How much do the electrons of No¹¹⁺ repel?

The nobelium ion No¹¹⁺ has 91 electrons and a fixed nucleus, with H = Σᵢ(−½∇ᵢ² − 102/rᵢ) + W (continuum, nonrelativistic, atomic units), where W sums 1/rᵢⱼ over 4095 pairs. Bound ⟨W⟩ and ⟨Σ1/rᵢ⟩ in an exact ground state, of energy E.

Bounds are rounded outwards (lower ones down, upper ones up). The gap and percentages come from the printed numbers.

The Hartree–Fock determinant [Xe] 4f¹⁴ 5d¹⁰ 5f¹¹ 6s² ⁴I° gives E ≤ −32755. So for any number t, a lower bound L on H + tW gives, in the ground state, t⟨W⟩ ≥ L − E ≥ L + 32755. Smearing the 91 electrons to Gaussians of width s lowers their repulsion, and their difference from a screening charge (charges q shaped like exp(−r²/a²)) has a positive Coulomb energy. Dropping that square gives Onsager's inequality W ≥ Σᵢu(rᵢ) − D, with u(r) = maxₛ[Σq erf(r/√(a² + s²))/r − 1/(√(2π)s)] and D = ΣΣqq′/√(π(a² + a′²)). That leaves independent electrons, whose lowest levels we add up. At t = 0, (q, a) = (3.2, 0.019), (13.9, 0.069), (35.3, 0.21), (37.8, 0.6) gives D ≤ 12037.45 (the unrounded sum of self-energies near 215, 1117, 2367, 950 and cross terms near 701, 604, 227, 2505, 982, 2369). At a few radii, with one term for each Gaussian and the smeared electron's self-energy last, adding the terms as rounded:

r | best s | u(r) | screened charge 102 − ru
0.01 | 0.011 | 154 + 223 + 189 + 71 − 36 = 601 | 96.0
0.03 | 0.016 | 97 + 209 + 188 + 71 − 25 = 540 | 85.8
0.1 | 0.034 | 32.0 + 129.8 + 174.3 + 70.3 − 11.7 = 394.7 | 62.5
0.3 | 0.081 | 10.7 + 46.3 + 110.7 + 65.1 − 4.9 = 227.9 | 33.6
1 | 0.29 | 3.20 + 13.90 + 35.30 + 36.52 − 1.38 = 87.54 | 14.5
3 | 1.2 | 1.07 + 4.63 + 11.76 + 12.58 − 0.33 = 29.71 | 12.9

Lower bounds on the filled levels of −½∇² − 102/r + u are 1s² −4616.17, 2s² −829.39, 2p⁶ −807.68, 3s² −223.67, 3p⁶ −212.32, 3d¹⁰ −190.44, 4s² −65.26, 4p⁶ −59.70, 4d¹⁰ −49.09, 4f¹⁴ −34.28, 5s² −20.13, 5p⁶ −17.78, 5d¹⁰ −13.50, 5f¹³ −8.19, so E ≥ −21210.81 − 12037.45 ≥ −33249. That gap, 494 or 1.5% of the upper bound's size, gets divided by t, so t can't be small, while a large t distorts the atom.

The ground state's kinetic energy is |E| (virial theorem), so rescaling it gives the sharper 2|E| − t⟨W⟩ ≤ 2√(|E||L|). As |E| − √(|E||L|) grows with |E| here, 32755 may stand for |E|. The table shows both versions.

t | L | ⟨W⟩, plain | ⟨W⟩, rescaled
−1 | −48067 | ≤ 15312 | ≤ 13849
−0.7 | −42954 | ≤ 14570 | ≤ 13585
−0.5 | −39853 | ≤ 14196 | ≤ 13501
−0.3 | −37007 | ≤ 14174 | ≤ 13741
−0.2 | −35683 | ≤ 14640 | ≤ 14327
−0.15 | −35048 | ≤ 15287 | ≤ 15029
−0.07 | −34067 | ≤ 18743 | ≤ 18559
0.07 | −32474 | ≥ 4014 | ≥ 4022
0.15 | −31646 | ≥ 7393 | ≥ 7456
0.2 | −31160 | ≥ 7975 | ≥ 8074
0.3 | −30258 | ≥ 8323 | ≥ 8488
0.5 | −28718 | ≥ 8074 | ≥ 8339
0.7 | −27528 | ≥ 7467 | ≥ 7791

At t = −0.5, with u and D multiplied by 0.5, (q, a) = (2.3, 0.016), (9.5, 0.051), (30.9, 0.14), (48.1, 0.35) gives 0.5D ≤ 7856.17 (the unrounded sum of self-energies near 66.0, 353, 1360, 1319 and cross terms near 231, 285, 178, 1112, 729, 2224) and, per electron, the lower bounds 1s² −4863.89, 2s² −1025.07, 2p⁶ −1012.85, 3s² −368.64, 3p⁶ −361.63, 3d¹⁰ −348.23, 4s² −171.00, 4p⁶ −167.04, 4d¹⁰ −159.49, 4f¹⁴ −148.89, 5s² −95.49, 5p⁶ −93.30, 5d¹⁰ −89.16, 5f¹³ −83.52, so H + tW ≥ −31996.12 − 7856.17 ≥ −39853. Hence ⟨W⟩ ≤ 2(32755 − √(32755 × 39853))/(−0.5) ≤ 13501.

At t = 0.3, with u and D multiplied by 1.3, (q, a) = (4.2, 0.022), (16.3, 0.084), (36.4, 0.27), (23, 0.92) gives 1.3D ≤ 11991.90 (the unrounded sum of self-energies near 416, 1640, 2545, 298 and cross terms near 1157, 828, 154, 3078, 595, 1281) and, per electron, the lower bounds 1s² −4515.25, 2s² −758.19, 2p⁶ −731.20, 3s² −178.17, 3p⁶ −164.88, 3d¹⁰ −139.55, 4s² −37.61, 4p⁶ −31.78, 4d¹⁰ −20.93, 4f¹⁴ −6.24, 5s² −4.87, 5p⁶ −2.92, 23 at the edge of the continuum −0.01, so H + tW ≥ −18265.25 − 11991.90 ≥ −30258. Hence ⟨W⟩ ≥ 2(32755 − √(32755 × 30258))/0.3 ≥ 8488.

So 8488 ≤ ⟨W⟩ ≤ 13501, around the determinant's 11650. The width is 43% of that value and 10 times the energy gap, and rescaling removed 14% of the plain interval. The virial theorem also gives 102⟨Σ1/rᵢ⟩ = ⟨W⟩ + 2|E|, so ⟨Σ1/rᵢ⟩ is between (8488 + 65510)/102 ≥ 725 and (13501 + 66498)/102 ≤ 785. The determinant has 2 × 101.4 + 2 × 24.2 + 6 × 24.2 + 2 × 9.6 + 6 × 9.6 + 10 × 9.5 + 2 × 4.5 + 6 × 4.4 + 10 × 4.2 + 14 × 4.0 + 2 × 2.1 + 6 × 2.0 + 10 × 1.9 + 11 × 1.5 + 2 × 1.0 ≈ 755, subshell by subshell. The ratio of repulsion to nuclear attraction, ⟨W⟩/(⟨W⟩ + 2|E|), lies between 0.113 and 0.171.